Foreseeing from small pieces where a 2-RDM bound needs help: 10 electrons in 8 orbitals of glycolonitrile

Glycolonitrile (C₂H₃NO, SMILES OCC#N, with its heavy atoms numbered from the left). Bond lengths in Å: C2–C3 1.45; C3–N 1.14. We keep 10 electrons in 8 localized RHF/6-31G orbitals, and freeze the other 20. Filled in the mean field: 1 = σ(C2–C3), 2 = sp(N), 3 = p(O), 4 = π(C3–N), 5 = π′(C3–N). Empty: 6 = π*(C3–N), 7 = π*′(C3–N), 8 = σ*(C2–C3).

H = Σ h_pq E_pq + ½ Σ (pq|rs)(E_pq E_rs − δ_qr E_ps), where E_pq = a_p†a_q + b_p†b_q, and a and b annihilate up and down electrons. Our bounds are for this finite model, defined by these rounded integrals, with h_pq = h_qp, (pq|rs) = (qp|rs) = (rs|pq) and all others zero. Repulsion integrals under 8 were replaced by their mean field. All energies are in millihartree.
h11 = −4135, h22 = −4021, h33 = −2880, h44 = −3998, h55 = −3995, h66 = −3741, h77 = −3713, h88 = −3007, h12 = 16, h13 = −10, h14 = 34, h15 = 2, h16 = 27, h18 = 332, h23 = −3, h24 = 1, h28 = 61, h34 = 14, h35 = −3, h36 = 36, h38 = −44, h46 = 110, h57 = 111, h67 = 1, h68 = 6, h78 = 5
(11|11) = 714, (11|22) = 247, (11|33) = 278, (11|44) = 386, (11|55) = 378, (11|66) = 425, (11|77) = 433, (11|88) = 657, (22|22) = 768, (22|33) = 144, (22|44) = 478, (22|55) = 489, (22|66) = 509, (22|77) = 498, (22|88) = 238, (33|33) = 763, (33|44) = 186, (33|55) = 180, (33|66) = 195, (33|77) = 193, (33|88) = 302, (44|44) = 518, (44|55) = 479, (44|66) = 530, (44|77) = 488, (44|88) = 364, (55|55) = 524, (55|66) = 493, (55|77) = 529, (55|88) = 357, (66|66) = 564, (66|77) = 517, (66|88) = 401, (77|77) = 559, (77|88) = 409, (88|88) = 663
(14|14) = 23, (15|15) = 20, (16|16) = 34, (17|17) = 34, (18|18) = 152, (24|24) = 41, (25|25) = 44, (26|26) = 58, (27|27) = 56, (45|45) = 21, (46|46) = 160, (47|47) = 16, (48|48) = 13, (56|56) = 16, (57|57) = 158, (58|58) = 12, (67|67) = 22, (68|68) = 24, (78|78) = 25
(11|12) = 9, (11|13) = −9, (11|18) = −26, (11|28) = 11, (11|38) = 25, (11|46) = 123, (11|57) = 122, (22|18) = −43, (22|28) = −31, (22|36) = −11, (22|46) = −172, (22|57) = −172, (33|14) = −13, (33|16) = −13, (33|18) = 38, (33|36) = 25, (33|38) = −45, (33|46) = 33, (33|57) = 30, (44|13) = −8, (44|18) = −82, (44|28) = −13, (44|36) = −10, (44|38) = 13, (44|46) = −29, (44|57) = −26, (55|13) = −8, (55|18) = −81, (55|28) = −14, (55|36) = −9, (55|38) = 13, (55|46) = −34, (55|57) = −38, (66|13) = −9, (66|18) = −95, (66|28) = −14, (66|36) = −10, (66|38) = 15, (66|46) = −25, (66|57) = −24, (77|13) = −10, (77|18) = −95, (77|28) = −13, (77|36) = −9, (77|38) = 16, (77|46) = −16, (77|57) = −17, (88|12) = 9, (88|18) = 14, (88|28) = 12, (88|38) = 23, (88|46) = 112, (88|57) = 111
(13|18) = 11, (14|16) = 27, (14|48) = −15, (14|68) = −22, (15|17) = 25, (15|58) = −15, (15|78) = −21, (16|26) = −11, (16|48) = −19, (16|68) = −27, (17|27) = −11, (17|58) = −19, (17|78) = −27, (18|28) = 8, (18|46) = −37, (18|57) = −37, (24|26) = −46, (25|27) = −46, (28|46) = 13, (28|57) = 13, (45|67) = 19, (46|57) = 128, (47|56) = 16, (48|68) = 17, (58|78) = 17

We want to raise a lower bound on the energy E of the lowest singlet. In a large molecule, trying every condition would be too slow. Can small pieces of it, as in the method of increments, tell us which to add? The variational 2-RDM (two-electron reduced density matrix) lower bound, or bootstrap, is a semidefinite program. Its unknowns are the one- and two-body moments (expectation values), and it minimizes ⟨H⟩ under conditions that the true state meets. The moments that it finds, the minimizer, need not be those of any state. They can be taken real, and averaged over spin rotations. We start with the sum rules ⟨N⟩ = 10, ⟨E_pq N⟩ = 10⟨E_pq⟩ and ⟨S²⟩ = 0, and with ⟨O†O⟩ ≥ 0 for every O that removes two electrons (the P condition), adds two (Q) or moves one (G). At each step we try several further conditions, and keep the cheapest that gains at least three quarters as much as the best.

For orbital 1, say, α1 = a1†a1, β1 = b1†b1, α1′ = 1 − α1, n1 = E11, m1 = 2 − n1, S1 is its spin, and z1, s1 and d1 project on zero, single and double occupation. A configuration lists the number of electrons in each orbital. The upper bound comes from a truncated configuration-interaction (CI) trial state, here multireference CISD (up to two electrons moved from 22222000 or 22211110), at −22189.387. Its main configurations, with their weights rounded down, are 22222000 93.1%, 22211110 2.2%, 22202200 1.6%, 22220020 1.5%, 02222002 0.45%, 22200220 0.15%. We build several such states with the help of full CI, which is affordable here, and pick one with a small error. Full CI also guides the search, by showing how much is left to gain. Numbers are computed in floating point unless they are called proved. Proved bounds are rounded outwards. Unproved energies and gains can be off by 1 in their last digit, as we round them so that they add up. Working uses the printed numbers, an expectation value given without working uses the unrounded moments, and a 0 may be a small number rounded.

We group each empty orbital with the filled one with which it has the largest exchange integral (pq|pq), which gives {1,8}, {2}, {3}, {4,6} and {5,7}. A piece is a few of these groups, with the other orbitals frozen at their mean-field occupations. P, Q and G are exact for two electrons or two holes, so the error starts with pairs of groups. We compare them with the lowest singlet of each such piece that has two to four empty orbitals.
piece | filled orbitals | largest integral that excites both | gap
{1,4,6,8} | σ(C2–C3) and π(C3–N) | (18|46) = −37 | 1.689
{1,5,7,8} | σ(C2–C3) and π′(C3–N) | (18|57) = −37 | 1.705
{4,5,6,7} | π(C3–N) and π′(C3–N) | (46|57) = 128 | 2.546
If these errors simply added, the whole bound's would be 5.940.

Step 1. P, Q and G give −22198.621, which leaves a gap of 9.234. We show a few of the moments, rounded, in units of 10⁻⁴. We mostly pick ones that differ a lot from the trial state's, or that a test below depends on.
moment | meaning | trial state | minimizer
z1 | σ(C2–C3) empty | 51 | 83
m1n6 | holes in σ(C2–C3) times electrons in π*(C3–N) | 29 | 150
m1n7 | holes in σ(C2–C3) times electrons in π*′(C3–N) | 29 | 166
m1n8 | holes in σ(C2–C3) times electrons in σ*(C2–C3) | 216 | 320
E81² | a pair from σ(C2–C3) to σ*(C2–C3) | −1333 | −1603
E41E86 | electrons from σ(C2–C3) to π(C3–N) and from π*(C3–N) to σ*(C2–C3) | 191 | 271
E64E75 | electrons from π(C3–N) to π*(C3–N) and from π′(C3–N) to π*′(C3–N) | −2865 | −3159
Against the trial state, the minimizer changes the terms of H that move no electrons by +13.95. Among the others, it saves most on moving two electrons from π(C3–N) and π′(C3–N) to π*(C3–N) and π*′(C3–N) (−7.75), then a pair from σ(C2–C3) to σ*(C2–C3) (−4.11), then a pair from π(C3–N) to π*(C3–N) (−2.62).
With K = n6 + n7 + n8 electrons excited, ⟨K(K − 1)⟩/⟨K⟩ would be 1 for double excitations alone. It is 1.11 in the trial state and 1.47 in the minimizer, whose excitations come in larger bunches.

To find the numbered tests, we scan thousands of simple inequalities at the minimizer, and pick a few that it breaks, favouring short ones with a large estimated gain.

(1) An odd number of electrons in σ(C2–C3), π*′(C3–N) and σ*(C2–C3) leaves a net spin. With Y = m1 − n7 − n8 + 1 and T = S1 − S7 − S8, Y + 2Tz is odd, so its square is at least 1, and averaging over rotations gives 3Y² + 4T² ≥ 3.
⟨Y²⟩ = ⟨1 + 3 m1 − n7 − n8 + 2 z1 + 2 d7 + 2 d8 − 2 m1n7 − 2 m1n8 + 2 n7n8⟩ = 10000 + 3(172) − 726 − 167 + 2(83) + 2(232) + 2(74) − 2(166) − 2(320) + 2(95) = 9619
⟨T²⟩ = ⟨¾ s1 + ¾ s7 + ¾ s8 − 2 S1·S7 − 2 S1·S8 + 2 S7·S8⟩ = ¾(5) + ¾(262) + ¾(19) − 2(10) − 2(−2) + 2(−3) = 192.5
⟨3Y² + 4T² − 3⟩ = 3(9619) + 4(192.5) − 30000 = −373, which is impossible. The trial state gives 164.

Erdahl's T2 condition is ⟨O†O + OO†⟩ ≥ 0 for any sum O of products of a creator followed by two annihilators. The three-body terms cancel.
(2) This tests the amplitude for moving two electrons from σ(C2–C3) and π*(C3–N) to π(C3–N) and σ*(C2–C3) with the T2 operators u = b1†a1a8, v = b4†a1a6 and w = b5†a1a7, writing (u,v) for ⟨u†v + vu†⟩.
(u,u) = ⟨α1β1′α8 + α1′β1α8′⟩ = ⟨½ m1 − z1 + ⅔ S1·S8⟩ = ½(172) − 83 + ⅔(−2) ≈ 1.7
(v,v) = ⟨α1β4′α6 + α1′β4α6′⟩ = ⟨½ m1 − ¼ m1m4 − ¼ m1n6 + ¼ m4n6 + ⅓ S1·S4 + ⅓ S1·S6 + ⅓ S4·S6⟩ = ½(172) − ¼(98) − ¼(150) + ¼(1131) + ⅓(−7) + ⅓(7) + ⅓(−162) ≈ 253
(w,w) = ⟨α1β5′α7 + α1′β5α7′⟩ = ⟨½ m1 − ¼ m1m5 − ¼ m1n7 + ¼ m5n7 + ⅓ S1·S5 + ⅓ S1·S7 + ⅓ S5·S7⟩ = ½(172) − ¼(106) − ¼(166) + ¼(1098) + ⅓(−9) + ⅓(10) + ⅓(−162) ≈ 239
(u,v) = ⟨−a8†b4†b1a6⟩ = ⟨−⅓ E41E86 − ⅙ E81E46⟩ = −⅓(271) − ⅙(−170) = −62
(u,w) = ⟨−a8†b5†b1a7⟩ = ⟨−⅓ E51E87 − ⅙ E81E57⟩ = −⅓(263) − ⅙(−169) = −59.5
(v,w) = ⟨−a7†b4†b5a6⟩ = ⟨−⅓ E45E76 − ⅙ E75E46⟩ = −⅓(−732) − ⅙(870) = 99
For O = 7u + v + w, (O,O) = 49(1.7) + 253 + 239 + 14(−62) + 14(−59.5) + 2(99) ≈ −928, which is impossible. The trial state gives 200.

T1 is like T2, but for products of three annihilators. Braces limit O to some orbitals. Doublet or quartet limits O to that spin. We can ask that a few orbitals have a positive reduced density matrix, with only the electron numbers and spins that the other orbitals can complete. Its higher moments are new unknowns, shared with any other condition on those orbitals.
A condition's cost is its number of Lagrange multipliers: one for an equation or inequality, and r(r + 1)/2 for each spin block with r rows, which makes 6304 for P, Q and G. Its gain is the rise in the bound when we add it and solve again. Its gain in its piece is defined in the same way, for the piece made of its own orbitals, with the conditions kept so far that lie there.
condition | cost | gain in its piece | gain
T1 on {1,4,6,8} | 220 | 1.662 | 0.582
T1 on {1,5,7,8} | 220 | 1.680 | 0.631
T1 on {4,5,6,7} | 220 | 0.707 | 0.070
quartet T2 on {1,4,6,8} | 300 | 1.662 | 0.764
quartet T2 on {1,5,7,8} | 300 | 1.680 | 0.756
density matrix of {4,5,6,7} | 902 | 2.546 | 1.510
We keep the density matrix of {4,5,6,7}, and the gap falls to 7.724.

Step 2.
moment | meaning | trial state | minimizer
z1 | σ(C2–C3) empty | 51 | 84
n6n8 | electrons in π*(C3–N) times electrons in σ*(C2–C3) | 20 | 142
n7n8 | electrons in π*′(C3–N) times electrons in σ*(C2–C3) | 20 | 144
S1·S5 | spin correlation of σ(C2–C3) and π′(C3–N) | −10 | −8
E81² | a pair from σ(C2–C3) to σ*(C2–C3) | −1333 | −1618
⟨K(K − 1)⟩/⟨K⟩ is 1.40, against 1.11 in the trial state.

The negative eigenvalues of the whole T1 matrix, over spin orbitals, add up to −850 in those units, with most weight on products of the orbitals 148 (15%), 158 (14%), 267 (9%) and 178 (5%). Those of T2 add up to −4639, led by 6†18 (4%), 7†18 (4%), 1†18 (3%) and 1†28 (2%).

(3) W = 3 S1·S4 + 2 S1·S5 vanishes unless σ(C2–C3) has an unpaired electron. If only orbital 4 has one too, W ≥ −9/4, and if only 5 has, W ≥ −3/2. If both have, W is 5/4 in the quartet and −5/4 ± ½√7 in the doublets. So, rounding down, W ≥ −(21/8) s1.
⟨(21/8) s1 + 3 S1·S4 + 2 S1·S5⟩ = (21/8)(4) + 3(−8) + 2(−8) = −29.5, which is impossible. The trial state gives 29.4.

(4) The spin of σ(C2–C3) can't pair fully with sp(N), π(C3–N) and π′(C3–N) at once. They have spin j ≤ 3/2, and its product with a spin ½ is at least −(j + 1)/2. So S1·(S2 + S4 + S5) ≥ −(5/4) s1.
⟨(5/4) s1 + S1·S2 + S1·S4 + S1·S5⟩ = (5/4)(4) + (−2) + (−8) + (−8) = −13, which is impossible. The trial state gives 15.9.

T2′ extends T2 by letting each of its two squares add its own single annihilators, on any of the same orbitals, to O.
condition | cost | gain in its piece | gain
T1 on {1,5,7,8} | 220 | 1.680 | 0.627
T1 on {4,5,6,7} | 220 | 0.000 | 0.000
quartet T2 on {1,4,6,8} | 300 | 1.662 | 0.847
quartet T2 on {1,5,7,8} | 300 | 1.680 | 0.822
quartet T2 on {4,5,6,7} | 300 | 0.000 | 0.000
T1 on {1,3,4,6,8} | 875 | 1.662 | 0.661
quartet T2 on {1,3,4,6,8} | 1275 | 1.662 | 0.856
T2′ on {1,4,6,8} | 2928 | 1.689 | 1.449
We keep T2′ on {1,4,6,8}, and the gap falls to 6.275.

Step 3.
moment | meaning | trial state | minimizer
z1 | σ(C2–C3) empty | 51 | 70
m1n7 | holes in σ(C2–C3) times electrons in π*′(C3–N) | 29 | 175
n7n8 | electrons in π*′(C3–N) times electrons in σ*(C2–C3) | 20 | 171
S1·S7 | spin correlation of σ(C2–C3) and π*′(C3–N) | 0 | 17
E64E75 | electrons from π(C3–N) to π*(C3–N) and from π′(C3–N) to π*′(C3–N) | −2865 | −3005
⟨K(K − 1)⟩/⟨K⟩ is 1.38, against 1.11 in the trial state.

(5) The spin of π*′(C3–N) can couple to σ(C2–C3) only while that holds one electron, and S1·S7 is −¾ in a singlet and ¼ in a triplet. So S1·S7 ≤ ¼ s1.
⟨¼ s1 − S1·S7⟩ = ¼(26) − 17 = −10.5, which is impossible. The trial state gives 7.4.

From here on, if no candidate gains much, we also try T2′ on one or two pieces of three groups, which we pick by an estimate on the whole molecule.
condition | cost | gain in its piece | gain
T1 on {1,4,6,8} | 220 | 0.000 | 0.005
quartet T2 on {1,5,7,8} | 300 | 1.680 | 0.446
quartet T2 on {4,5,6,7} | 300 | 0.000 | 0.000
T1 on {1,2,5,7,8} | 875 | 1.659 | 1.122
T1 on {1,3,5,7,8} | 875 | 1.679 | 0.375
quartet T2 on {1,3,4,6,8} | 1275 | 0.006 | 0.000
The last addition has cut the gain of quartet T2 on {1,3,4,6,8} from 0.856 to 0.000. We keep T1 on {1,2,5,7,8}, and the gap falls to 5.153.

Step 4.
moment | meaning | trial state | minimizer
m1m2 | holes in σ(C2–C3) times holes in sp(N) | 3 | 80
m2n8 | holes in sp(N) times electrons in σ*(C2–C3) | 5 | 76
n7n8 | electrons in π*′(C3–N) times electrons in σ*(C2–C3) | 20 | 101
E81² | a pair from σ(C2–C3) to σ*(C2–C3) | −1333 | −1461
E64E75 | electrons from π(C3–N) to π*(C3–N) and from π′(C3–N) to π*′(C3–N) | −2865 | −2978
Against the trial state, the minimizer changes the terms of H that move no electrons by +8.79. Among the others, it saves most on moving two electrons from π(C3–N) and π′(C3–N) to π*(C3–N) and π*′(C3–N) (−2.91), then a pair from σ(C2–C3) to σ*(C2–C3) (−1.96), then a pair from π′(C3–N) to π*′(C3–N) (−1.46).
⟨K(K − 1)⟩/⟨K⟩ is 1.29, against 1.11 in the trial state.

The negative eigenvalues of T1 add up to −299, led by 148 (21%), 128 (6%), 268 (6%) and 168 (5%). Those of T2 add up to −2211, led by 2†26 (3%), 6†18 (3%), 1†28 (2%) and 7†18 (2%).

condition | cost | gain in its piece | gain
T1 on {1,4,6,8} | 220 | 0.000 | 0.052
T1 on {4,5,6,7} | 220 | 0.000 | 0.000
quartet T2 on {1,5,7,8} | 300 | 1.680 | 0.044
T1 on {1,2,4,6,8} | 875 | 0.195 | 0.417
T1 on {1,3,4,6,8} | 875 | 0.006 | 0.073
density matrix of {1,5,7,8} | 902 | 1.705 | 0.579
T2′ on {1,4,5,6,7,8} | 30201 | 2.278 | 2.098
We keep T2′ on {1,4,5,6,7,8}, and the gap falls to 3.055.

Step 5.
moment | meaning | trial state | minimizer
m2 | holes in sp(N) | 69 | 90
n6 | electrons in π*(C3–N) | 651 | 692
n7 | electrons in π*′(C3–N) | 630 | 669
E75² | a pair from π′(C3–N) to π*′(C3–N) | −2520 | −2591
E81² | a pair from σ(C2–C3) to σ*(C2–C3) | −1333 | −1423

condition | cost | gain in its piece | gain
T1 on {1,4,6,8} | 220 | 0.000 | 0.000
quartet T2 on {1,5,7,8} | 300 | 1.680 | 0.000
quartet T2 on {4,5,6,7} | 300 | 0.000 | 0.000
density matrix of {1,5,7,8} | 902 | 1.705 | 0.001
quartet T2 on {1,2,4,6,8} | 1275 | 0.249 | 0.214
quartet T2 on {1,2,5,7,8} | 1275 | 0.075 | 0.195
quartet T2 on {2,4,5,6,7} | 1275 | 0.000 | 0.000
T2′ on {1,2,4,6,8} | 10455 | 0.293 | 0.436
T2′ on {1,2,5,7,8} | 10455 | 0.114 | 0.414
T2′ on {3,4,5,6,7} | 10455 | 0.000 | 0.000
We keep T2′ on {1,2,4,6,8}, and the gap falls to 2.619.

At three of the five steps, a condition with the largest gain in its piece also gained most in the whole. These five additions cost 45361. Leaving out each addition in turn would lose 0.043, 0.000, 0.016, 1.579 and 0.436. So T2′ on {1,4,6,8} could now be dropped. For comparison, P, Q and G would leave 4.255 with all of T1 at a cost of 15792, or 1.704 with all of T2′ at a cost of 164856.

For the conditions that we kept, the Lagrange multipliers write H as a constant plus terms with nonnegative expectation values (a sum-of-squares certificate, too long to print). Rounding them and the trial state, checking in exact arithmetic and rounding the result outwards proves −22192.007 ≤ E ≤ −22189.387.
Evaluating the certificate in the trial state shows where the remaining gap is, rounded so as to add up: 0.099 in P, 0.288 in Q, 0.831 in G, 0.083 in the density matrix of {4,5,6,7}, 0.053 in T1 on {1,2,5,7,8}, 1.049 in T2′ on {1,4,5,6,7,8} and 0.216 in T2′ on {1,2,4,6,8}. The other condition has under 0.001. Full CI gives −22190.275, so 0.888 of the gap is the trial state's own error.